Four protons and four neutrons in the 0g9/2 shell with J = 0 and J = 9 pairing: bounds on the lowest I = 0, T = 0 level

Four protons and four neutrons occupy one j = 9/2 orbit, a finite basis of 20 states, as in the simplest model of ⁸⁸Ru on a ⁸⁰Zr core. In MeV,
H = −n₀ − 0.25 n₉,
where n_J counts the pairs of angular momentum J = 0, …, 9 (isospin 1 for even J, 0 for odd). Bound E, the lowest of the 16 levels with total spin I = 0 and isospin T = 0.

After allowing for any numerical error, bounds are rounded outwards (lower ones down, upper ones up), and the certificate's collected terms down. Gaps and percentages come from the printed numbers.

⟨H⟩ depends only on the mean n_J ≥ 0, so minimizing it under any conditions that every state obeys bounds E from below. There are 8·7/2 = 28 pairs, so E ≥ 28·(−1) = −28. Written as a sum over pairs, T² fixes Y = n₀ + n₂ + n₄ + n₆ + n₈ at T(T + 1)/2 + 3·8·6/8 = 18. Likewise I² fixes X = 2 n₁ + 6 n₂ + 12 n₃ + 20 n₄ + 30 n₅ + 42 n₆ + 56 n₇ + 72 n₈ + 90 n₉ at I(I + 1) + 8·6·j(j + 1) = 1188. These sum rules give −16.50, at n₀ = 14, n₈ = 4 and n₉ = 10.

The square of the rank-k multipole operator (k = 2, …, 9) can't be negative. Recoupled into pairs, it is G_k = 8 + 2 Σ R_k(J) n_J ≥ 0, with R_k(J) = −10(−1)^J{9/2 9/2 J; 9/2 9/2 k} (a 6j symbol). The isovector one (k ≥ 1) is G′_k = 24 + 2 (Σ_(J even) − 3 Σ_(J odd)) R_k(J) n_J ≥ 0. The SO(5) quasi-spin Casimir gives n₀ = [(8 − v)(18 − v)/4 + t(t + 1)]/10 at seniority v and reduced isospin t. State counting allows (v, t) = (0, 0), (4, 2), (4, 0), (6, 1) and (8, 0), with n₀ = 18/5, 2, 7/5, 4/5 and 0, so n₀ ≤ 18/5.

Of these 18 inequalities the minimum violates ten. Each step imposes the violated one that raises the bound most. Only the closest runners-up are named, and bounds come from the unrounded minima.
1. Imposing n₀ ≤ 18/5 gives E ≥ −6.10, at n₀ = 18/5, n₄ = 72/5 and n₉ = 10. In its place, G₅ (which was −21) would give −8.62, G₉ (which was −20) would give −9.29 and G₇ (which was −20) would give −9.93.
2. G′₁ = 24 − (198 n₀ − 570 n₁ + 174 n₂ − 450 n₃ + 118 n₄ − 234 n₅ + 30 n₆ + 78 n₇ − 90 n₈ + 486 n₉)/99 is −49.5 there. Imposing G′₁ ≥ 0 gives E ≥ −5.24, at n₀ = 18/5, n₁ = 153/44, n₂ = 369/55, n₈ = 423/55 and n₉ = 287/44. In its place, G₉ (which was −2.8) would give −5.83, G₇ (which was −6.6) would give no gain and G′₂ (which was −1.1) would give no gain.
3. G′₂ = 24 + (66 n₀ − 174 n₁ + 43 n₂ − 69 n₃ + n₄ + 57 n₅ − 32 n₆ + 96 n₇ − 12 n₈ − 108 n₉)/33 is −2.54 there. Imposing G′₂ ≥ 0 gives E ≥ −5.21, at n₀ = 18/5, n₁ ≈ 2.72, n₂ = 369/55, n₃ ≈ 0.858, n₈ = 423/55 and n₉ ≈ 6.43. In its place, G₅ (which was −1.2) would give −5.21.
4. G₃ = 8 − (6006 n₀ + 4550 n₁ + 2093 n₂ − 555 n₃ − 2429 n₄ − 2709 n₅ − 1120 n₆ + 1568 n₇ + 2940 n₈ − 1764 n₉)/3003 is −11.6 there. Imposing G₃ ≥ 0 gives E ≥ −5.16, at n₀ = 18/5, n₁ ≈ 1.13, n₂ ≈ 2.19, n₃ ≈ 2.64, n₄ = 522/91, n₈ ≈ 6.47 and n₉ ≈ 6.22. In its place, G₉ (which was −1.6) would give −5.17.
5. G₇ = 8 − (43758 n₀ − 5746 n₁ − 21216 n₂ + 11424 n₃ + 11288 n₄ − 19176 n₅ + 12597 n₆ − 4603 n₇ + 927 n₈ − 81 n₉)/21879 is −1.37 there. Imposing G₇ ≥ 0 gives E ≥ −5.13, at n₀ = 18/5, n₁ ≈ 2.24, n₂ ≈ 1.61, n₃ ≈ 0.570, n₄ ≈ 6.48, n₅ ≈ 1.07, n₈ ≈ 6.32 and n₉ ≈ 6.12.
6. G₅ = 8 − (858 n₀ + 338 n₁ − 247 n₂ − 387 n₃ − 17 n₄ + 339 n₅ + 104 n₆ − 376 n₇ + 204 n₈ − 36 n₉)/429 is −2.6 there. Imposing G₅ ≥ 0 gives E ≥ −5.12, at n₀ = 18/5, n₁ = 6/5, n₂ ≈ 3.19, n₃ ≈ 1.96, n₄ ≈ 1.59, n₅ ≈ 0.786, n₆ ≈ 4.99, n₈ ≈ 4.63 and n₉ ≈ 6.05.
Now all 18 hold. For a certificate, subtract the conditions with rounded multipliers, collect terms, and give all 28 pairs the lowest coefficient:
H ≥ H − 0.826 (18/5 − n₀) − 0.027 G′₁ − 0.0317 G₃ − 0.0374 G₇ − 0.00654 G₅ − 0.143 (Y − 18) + 0.000278 (X − 1188)
≥ −1.9830 − 0.1118 n₀ − 0.1116 n₁ − 0.1119 n₂ − 0.1117 n₃ − 0.1119 n₄ − 0.1117 n₅ − 0.1119 n₆ + 0.0397 n₇ − 0.1118 n₈ − 0.1118 n₉
≥ −1.9830 − 28·0.1119 ≥ −5.12.
Leaving out one group at a time, the linear program falls to −5.37 without the G′_k and to −5.18 without the odd-rank G_k, and can spare seniority or the even-rank G_k.

Trial states in this sector bound E from above. The one of seniority 0, with n_J ≈ 3.60, 0.55, 1.64, 1.27, 2.95, 2.00, 4.25, 2.73, 5.56, 3.45, gives E ≤ −4.46. One of greatest G₂, with n_J ≈ 2.02, 1.16, 3.52, 1.58, 4.89, 1.12, 1.57, 1.10, 6.01, 5.04, gives E ≤ −3.27. The best I = 0, T = 0 vector in 2,592 determinants (80 ms), with n_J ≈ 3.55, 0.69, 1.87, 1.29, 3.03, 1.79, 4.08, 2.38, 5.48, 3.85, gives E ≤ −4.5152. The best vector's excess of 0.6048 MeV over −5.12 comes from the certificate's terms (multiplier times value in the unrounded state), led by 0.1516·2.38 for n₇ (60%), 0.027·7.02 for G′₁ (31%) and 0.826·0.0479 for (18/5 − n₀) (7%).

For O of the form a†a†a† (T1) or a†a†a (T2), the three-body terms of O†O + OO† ≥ 0 cancel, which leaves 49 matrix conditions on the n_J, of size ≤ 10. Step 6 violates 22, above all T2 at rank 5/2 and isospin 1/2. That one implies −33 n₀ − 80 n₁ + 55 n₂ − 3 n₃ + 23 n₄ + 59 n₅ − 6 n₆ + 94 n₇ − 12 n₈ − 25 n₉ ≥ 0, where step 6 has −199, and this cut alone gives −4.92. With all 49, a minimum (uncertified) has n_J ≈ 3.55, 0.70, 1.89, 1.30, 3.05, 1.77, 4.04, 2.33, 5.48, 3.90.
conditions | E ≥ | gap | time
sum rules | −16.50 | 369% | <1 ms
linear program | −5.12 | 19% | 3 ms
+ T1 | −5.06 | 17% | 30 ms
+ T2 | −4.5216 | 0.20% | 0.1 s
Gaps to the upper bound are shares of the 3.2516 MeV of binding below −1.2636, the mean energy of all T = 0 states. So −4.5216 ≤ E ≤ −4.5152 MeV, with the lower bound from the T2 row, whose own certificate isn't printed.

For 8 nucleons and I = 0, each isospin has its own value of Y, and so its own two lower bounds and upper bound:
T | levels | linear program | + T1, T2 | E ≤
0 | 16 | −5.12 | −4.53 | −4.51
1 | 8 | −3.26 | −3.03 | −2.59
2 | 10 | −4.19 | −3.66 | −3.63
3 | 1 | −1.63 | −1.43 | −1.16
4 | 1 | −1.60 | −1.60 | −1.59
This proves that T = 0 lies lowest, by at least 0.85 MeV.